Completing the square for LiH₂⁴⁺ as a bent triatomic

Nuclei 1–3, of charges 1, 3, 1, are fixed in the xy plane with R₁₂ = 1, R₂₃ = 1.5 and an angle of 90° at 2, which the x axis bisects. An electron in ℝ³, at distances r₁, r₂, r₃ from them, has H = −½Δ − 1/r₁ − 3/r₂ − 1/r₃ in atomic units. We bound its ground energy E from below by an inequality that holds point by point.

Bounds are rounded outwards (lower ones down, upper ones up), and the proved floor on W also leaves a small margin. Gaps, and the percentages of them closed, come from the printed numbers.

For any real vector field F, ‖∇ψ + Fψ‖² ≥ 0 shows that E is at least the infimum of W = V + ½div F − ½|F|², V being H's potential. With unit vectors uᵢ pointing away from the nuclei, div uᵢ = 2/rᵢ. So F = u₁ + 3u₂ + u₃ cancels V exactly, but reaches |F| = 5 far away and proves only E ≥ −12.5.

The point group is Cs, and no two sites are equivalent. The distances are
site | to 1 | to 2 | to 3
1 | 0 | 1 | 1.80
2 | 1 | 0 | 1.5
3 | 1.80 | 1.5 | 0

Keep those cusps but let F = Σ fᵢuᵢ weaken with tᵢ = rᵢ/(rᵢ + 1.2). Then V + ½div F = Σ [(fᵢ − Zᵢ)/rᵢ + ½uᵢ·∇fᵢ], Zᵢ being the charges. Tuning the coefficients, and then searching among round ones nearby, gives
f₁ = 1 − t₁ − 2t₁² + t₁t₂,
f₂ = 3 − 3.5t₂ − 2.5t₂² + 4t₂t₁ + 4t₂t₃,
f₃ = 1 − 1.5t₃ − 0.5t₃t₂.
Far away every t is 1, so Σ fᵢ = (−1) + 5 + (−1) = 3 and W = −4.5. At some nearer points, in floating point, with W from the two rounded columns before it:
point | all tᵢ | all fᵢ | V + ½div F | ½F² | W
centroid | 0.41 0.33 0.47 | 0.39 2.72 0.22 | −2.822 | 3.433 | −6.255
midway 1–2 | 0.29 0.29 0.57 | 0.62 2.77 0.06 | −2.944 | 2.356 | −5.300
midway 2–3 | 0.51 0.38 0.38 | 0.17 2.66 0.35 | −2.883 | 2.915 | −5.798
midway 1–3 | 0.43 0.43 0.43 | 0.39 2.51 0.26 | −2.850 | 3.277 | −6.127
1.2 beyond 1, seen from the centroid | 0.50 0.64 0.71 | 0.32 2.85 −0.29 | −1.150 | 4.186 | −5.336
At a nucleus W stays finite, but can depend on the direction of approach: −5.19 ± 1.21 at 1, −5.74 ± 0.65 at 2 and −5.86 ± 0.70 at 3. The lowest value that a search finds is −6.648, at the distances 1.0, 0.44, 1.5 from the nuclei. Points prove nothing between them, so interval arithmetic covers space, up to symmetry, with about 20000 boxes, and proves W ≥ −6.66 in all of them and beyond. Hence E ≥ −6.66.

W is concave in the coefficients, so tuning them is a convex problem. The proved floors below come from unrounded coefficients, tuned with a penalty on their size and a margin far away to spare boxes; the last column is the optimum without those, on sample points and uncertified. If ten million boxes give no proof, the penalty is raised, and the table counts only the last try. Gaps are measured from the top of −6.202 ≤ E ≤ −6.174, which 13 Sturmian shells give in 3.8 s.
terms in fᵢ | coefficients | E ≥ | gap/(−E) | boxes | time | optimum
tᵢ | 3 | −8.96 | 45% | 2000 | 0.3 s | −8.93
up to tᵢ² | 6 | −7.42 | 20% | 9000 | 0.5 s | −7.32
up to tᵢ⁴ | 12 | −6.69 | 8.4% | 60000 | 0.9 s | −6.66
up to tᵢ², tᵢtⱼ | 12 | −6.62 | 7.2% | 30000 | 1.0 s | −6.59
up to tᵢ³, tᵢtⱼ | 15 | −6.41 | 3.8% | 60000 | 1.8 s | −6.40
up to tᵢ⁴, tᵢtⱼ, tᵢ²tⱼ, tᵢtⱼ² | 30 | −6.21 | 0.58% | 2000000 | 10 s | −6.209

From the optimum −7.32, two more powers of tᵢ close 58% of the gap, and the products tᵢtⱼ instead close 64%. Leaving out one product lowers the optimum −6.59 to −6.86 for t₁t₂ (1 apart), but widens the fourth row's optimal gap by under a fifth for t₁t₃ (1.80 apart) or t₂t₃ (1.5 apart).